Random pinning in a harmonic ladder with unequal legs: the zero-point energy

Atoms of mass 1 (A) and 1/2 (B) on the infinite ladder with unequal legs (one leg of A sites and one of B sites) have one displacement x each. An A site (1/2 of all) has 2 AA bonds and 1 rung bond, and a B site has 2 BB bonds and 1 rung bond. A bond costs ½K(x_i − x_j)², with K = 1 (AA), 1 (BB) and 3 (rung), and each B site has a tether x². Independently, with probability 1/2, each tether has its stiffness multiplied by 16.
Bound the quantum ground-state energy per atom, e, with ħ = 1.

Bounds and ranges, including those in percent, are rounded outwards (lower ends down, upper ends up). Gaps and other percentages come from the printed bounds.

Let ξ = 1 or 16 be the factor on a tether's stiffness, so that ξ_k = ⟨ξᵏ⟩ = 17/2, 257/2, 4097/2, 65537/2. With D the force-constant matrix in mass-weighted coordinates, e = ½ tr √D per atom. This is 1.425491 to 1.425492 if every ξ = 1, and 2.691874 to 2.691875 if every ξ = 16. It is jointly concave in the ξ's and, as a trace norm, jointly convex in their square roots. By Jensen's inequality, the uniform crystal with ξ = 17/2 gives e ≤ 2.192, and that with ξ = 25/4 = ⟨√ξ⟩² gives e ≥ 2.007. Raising one ξ lowers D^(−1/2), and with it the slope of e in any other, so e is also concave in the probability. Two pure domains thus give e ≥ 1/2 × 1.425491 + 1/2 × 2.691874 ≥ 2.058.

At most μ₀ = 1 mode per atom can have ω > 0. The moments μ_k = tr Dᵏ per atom are sums over closed walks on the atoms. Staying has the weight 5/m on A and (5 + 2ξ)/m on B, and stepping along a bond −K/m. Using one tether j times brings a factor ξ_j:
μ₁ = 15/2 + 2ξ₁ = 49/2
μ₂ = 171/2 + 40ξ₁ + 8ξ₂ = 2907/2
μ₃ = 2205/2 + 756ξ₁ + 240ξ₂ + 32ξ₃ = 207841/2
μ₄ = 30083/2 + 13520ξ₁ + 5632ξ₂ + 128ξ₁² + 1280ξ₃ + 128ξ₄ = 15358739/2

Now 2e sums ω over the modes, and μ_k sums ω²ᵏ. By Hölder's inequality, e ≤ ½√(μ₀μ₁) ≤ 2.4749 and e ≥ ½√(μ₁³/μ₂) ≥ 1.5904. Polynomials that are nonnegative for ω ≥ 0 and have no odd power beyond ω, summed over the modes, do better:
(ω − 3)²(ω − 9)²(ω² + 24ω + 171) = ω⁶ − 207ω⁴ + 19035ω² − 93312ω + 124659 ≥ 0, so 186624e ≤ 124659μ₀ + 19035μ₁ − 207μ₂ + μ₃, or e ≤ 2.1116.
ω(ω − 4)²(ω − 9)²(205ω³ + 5330ω² + 48109ω + 158184) = 205ω⁸ − 41066ω⁶ + 2758285ω⁴ − 85710960ω² + 205006464ω ≥ 0, so 410012928e ≥ 85710960μ₁ − 2758285μ₂ + 41066μ₃ − 205μ₄, or e ≥ 1.9123.

Such polynomials with n double roots need the moments up to μ_2n, and the best roots are Gauss nodes. The moments are exact, from an expansion in the fluctuations of ξ with the listed number of terms.
n | μ_2n/μ_(2n−1) | terms | e ≥ | e ≤ | gap/upper bound | seconds from n − 1 to n
2 | 73.9 | 23 | 1.951 | 2.103 | 7.2% | 0.002
3 | 74.6 | 50 | 1.992 | 2.070 | 3.8% | 0.002
4 | 74.7 | 102 | 2.0454 | 2.0640 | 0.90% | 0.003
5 | 74.8 | 198 | 2.0512 | 2.0617 | 0.51% | 0.004
6 | 74.9 | 371 | 2.0554 | 2.0613 | 0.29% | 0.004
8 | 75.1 | 1205 | 2.05972 | 2.06075 | 0.050% | 0.009
10 | 75.3 | 3651 | 2.06032 | 2.06068 | 0.017% | 0.02
12 | 75.5 | 10576 | 2.060599 | 2.060661 | 0.0030% | 0.04
14 | 75.6 | 29728 | 2.060645 | 2.060659 | 0.00068% | 0.2
15 | 75.7 | 49434 | 2.060651 | 2.060659 | 0.00039% | 0.3
In all, 2.060651 ≤ e ≤ 2.060659.

The random mixture lies 0.095% to 0.097% above two pure domains. At other probabilities, with n = 15:
probability | μ₁ | μ₂ | e ≥ | e ≤ | excess over domains
0.1 | 12.5 | 397.5 | 1.552855 | 1.552867 | 0.046% to 0.048%
0.25 | 17 | 793.5 | 1.743586 | 1.743601 | 0.086% to 0.087%
0.75 | 32 | 2113.5 | 2.376727 | 2.376731 | 0.060% to 0.062%
0.9 | 36.5 | 2509.5 | 2.565923 | 2.565925 | 0.026% to 0.027%